Handy–Bessis bounds for the potential r + 0.5r² + r⁴ inside a hard wall at r = 3 (five dimensions, ℓ = 1)

A particle in five dimensions has H = p² + V(r) inside a hard wall at r = 3, with V = r + 0.5r² + r⁴ and ħ = 2m = 1. Its angular momentum is ℓ = 1. Bound the lowest level of this sector, E₀.

Bounds, including derived ones, are rounded outwards (lower ones down, upper ones up). Widths and widening factors come from the printed numbers.

The reduced radial function u obeys −u″ + Uu = Eu, with U = 6r⁻² + r + 0.5r² + r⁴, and vanishes at the origin like r³. The lowest state has no node, so μₜ = ∫rᵗ Gu dr, with G = r³, are the moments of a positive measure. For a test function Gh, (H − E)Gh = GR with
  R = −h″ − 6r⁻¹h′ + (r⁴ + 0.5r² + r − E)h.
At E = E₀, ∫GRu dr = −σh(3), where σ = r³ |u′| at r = 3. Taking h = rᵗ gives
  μₜ₊₄ + 0.5μₜ₊₂ + μₜ₊₁ − Eμₜ − t(t + 5)μₜ₋₂ + σ·3ᵗ = 0
With μ₀ = 1, in terms of E, μ₁, μ₋₁, μ₂, μ₃ and μ₄,
  σ = E − μ₁ − 0.5μ₂ − μ₄
  μ₅ = −3E + 3μ₁ + Eμ₁ + 6μ₋₁ + 0.5μ₂ − 0.5μ₃ + 3μ₄
  μ₆ = 14 − 9E + 9μ₁ + 4.5μ₂ + Eμ₂ − μ₃ + 8.5μ₄
  μ₇ = −25.5E + 49.5μ₁ − 0.5Eμ₁ − 3μ₋₁ + 13.25μ₂ + 0.25μ₃ + Eμ₃ + 24.5μ₄

Their Hankel matrix must be positive, also when weighted by 3r⁻¹ − 1. For instance,
  μ₃μ₅ − μ₄² = −3Eμ₃ + 3μ₁μ₃ + Eμ₁μ₃ + 0.5μ₂μ₃ − 0.5μ₃² + 3μ₃μ₄ + 6μ₃μ₋₁ − μ₄² ≥ 0
Where that fails, some h has R > 0 and is not negative at a wall, which the integral above forbids at E₀. At E = 10,
  h = r² − 4r + 4.3
  h′ = 2r − 4
  h″ = 2
  R = r⁶ − 4r⁵ + 4.8r⁴ − r³ − 11.85r² + 44.3r − 57 + 24r⁻¹
R is positive for 0 < r < 3, with minimum 0.22 at r ≈ 1.05. As h > 0 too, the local energy E + R/h exceeds E, and E₀ > 10 (Barta).
At E = 12.88,
  h = r⁸ − 16r⁷ + 106r⁶ − 372.4r⁵ + 734.2r⁴ − 789.3r³ + 444.3r² − 223.88r + 164.14
  h′ = 8r⁷ − 112r⁶ + 636r⁵ − 1862r⁴ + 2936.8r³ − 2367.9r² + 888.6r − 223.88
  h″ = 56r⁶ − 672r⁵ + 3180r⁴ − 7448r³ + 8810.4r² − 4735.8r + 888.6
  R = r¹² − 16r¹¹ + 106.5r¹⁰ − 379.4r⁹ + 758.32r⁸ − 663.42r⁷ − 1030.28r⁶ + 6256.182r⁵ − 16855.506r⁴ + 29118.544r³ − 32295.594r² + 21990.9144r − 8334.3232 + 1343.28r⁻¹
R is positive for 0 < r < 3, with minimum 0.061 at r ≈ 1.14. Also h > 0, so E₀ > 12.88.
At E = 18,
  h = r⁴ − 6r³ + 10.5r² − 1.3r − 7.3
  h′ = 4r³ − 18r² + 21r − 1.3
  h″ = 12r² − 36r + 21
  R = r⁸ − 6r⁷ + 11r⁶ − 3.3r⁵ − 26.05r⁴ + 117.85r³ − 229.95r² + 160.1r − 15.6 + 7.8r⁻¹
R is positive for 0 < r < 3, with minimum 0.23 at r ≈ 1.72. Here h(3) = 2.3, and h changes sign at r ≈ 1.89. Kept only where h < 0, so that hR < 0, the test function is a trial state of energy below E, so E₀ < 18.
At E = 13.2,
  h = r⁶ − 16r⁵ + 95.4r⁴ − 270r³ + 361r² − 164.3r − 34.4
  h′ = 6r⁵ − 80r⁴ + 381.6r³ − 810r² + 722r − 164.3
  h″ = 30r⁴ − 320r³ + 1144.8r² − 1620r + 722
  R = r¹⁰ − 16r⁹ + 95.9r⁸ − 277r⁷ + 379.5r⁶ + 7.3r⁵ − 1449.18r⁴ + 4642.85r³ − 8381.1r² + 8614.36r − 4599.92 + 985.8r⁻¹
R is positive for 0 < r < 3, with minimum 0.19 at r ≈ 2.18. Here h(3) = 0.1, and h changes sign at r ≈ 2.19, so E₀ < 13.2.
The table has the best bounds found as more moments are used, each with an exactly checked h. Diagonalization guides the search for E. The interval's width is relative to the first excitation energy in this sector, E₁ − E₀ ≈ 10.2.

moments up to | matrix size | E₀ | width | seconds
r⁴ | 3 | ≥ −0.1 | — | 0.06
r⁶ | 4 | ≥ 10.7 | — | 0.07
r⁸ | 5 | [11.9, 16.4] | 0.44 | 0.1
r¹⁰ | 6 | [12.57, 13.09] | 0.051 | 0.1
r¹² | 7 | [12.892, 12.97] | 0.0076 | 0.2
r¹⁴ | 8 | [12.906, 12.9156] | 9.4×10⁻⁴ | 0.2
r¹⁶ | 9 | [12.91263, 12.9137] | 1.0×10⁻⁴ | 0.2
r²⁰ | 11 | [12.912957, 12.912973] | 1.6×10⁻⁶ | 0.3
r²⁴ | 13 | [12.9129623, 12.9129626] | 2.9×10⁻⁸ | 0.5

With moments up to r¹⁰: leaving out the matrix weighted by 3r⁻¹ − 1 widens the interval to [5.9, 20.2], by a factor of 28. Leaving out the sign of σ widens the interval to [12.47, 13.09], by a factor of 1.19.

E₀ is concave in the coefficient of r² in V, with slope ⟨r²⟩. The same method gives E₀ ≥ 12.591814 at 0.3 and E₀ ≥ 13.229226 at 0.7. The chords to E₀ ≤ 12.9129626 at 0.5 put ⟨r²⟩ in [1.581, 1.606], and diagonalization gives 1.593.

Let E* be the lowest level for ℓ = 2. With test functions r⁴ h, and now μₜ = ∫rᵗ r⁴ u dr and σ = r⁴ |u′| at r = 3,
  R = −h″ − 8r⁻¹h′ + (r⁴ + 0.5r² + r − E)h
  μₜ₊₄ + 0.5μₜ₊₂ + μₜ₊₁ − Eμₜ − t(t + 7)μₜ₋₂ + σ·3ᵗ = 0
  σ = E − μ₁ − 0.5μ₂ − μ₄
  μ₅ = −3E + 3μ₁ + Eμ₁ + 8μ₋₁ + 0.5μ₂ − 0.5μ₃ + 3μ₄
  μ₆ = 18 − 9E + 9μ₁ + 4.5μ₂ + Eμ₂ − μ₃ + 8.5μ₄
At E = 16.8,
  h = −r⁶ + 20r⁵ − 127r⁴ + 346r³ − 362r² − 58.95r + 256.58
  h′ = −6r⁵ + 100r⁴ − 508r³ + 1038r² − 724r − 58.95
  h″ = −30r⁴ + 400r³ − 1524r² + 2076r − 724
  R = −r¹⁰ + 20r⁹ − 127.5r⁸ + 355r⁷ − 388.7r⁶ − 348.95r⁵ + 2633.18r⁴ − 7404.275r³ + 11738.94r² − 9133.06r + 2205.456 + 471.6r⁻¹
R is positive for 0 < r < 3, with minimum 0.15 at r ≈ 1.95. Also h > 0, so E* > 16.8.
At E = 17.5,
  h = r⁶ − 12.7r⁵ + 64.8r⁴ − 166r³ + 213.3r² − 109.3r − 1.26
  h′ = 6r⁵ − 63.5r⁴ + 259.2r³ − 498r² + 426.6r − 109.3
  h″ = 30r⁴ − 254r³ + 777.6r² − 996r + 426.6
  R = r¹⁰ − 12.7r⁹ + 65.3r⁸ − 171.35r⁷ + 215.5r⁶ + 94.75r⁵ − 1272.61r⁴ + 3825.65r³ − 6693.88r² + 6891.49r − 3817.35 + 874.4r⁻¹
R is positive for 0 < r < 3, with minimum 0.034 at r ≈ 2.31. Here h(3) = 0.24, and h changes sign at r ≈ 2.39, so E* < 17.5.
Moments up to r²⁴ put E* in [17.2961136, 17.2961137], and E* − E₀ in [4.3831510, 4.3831514].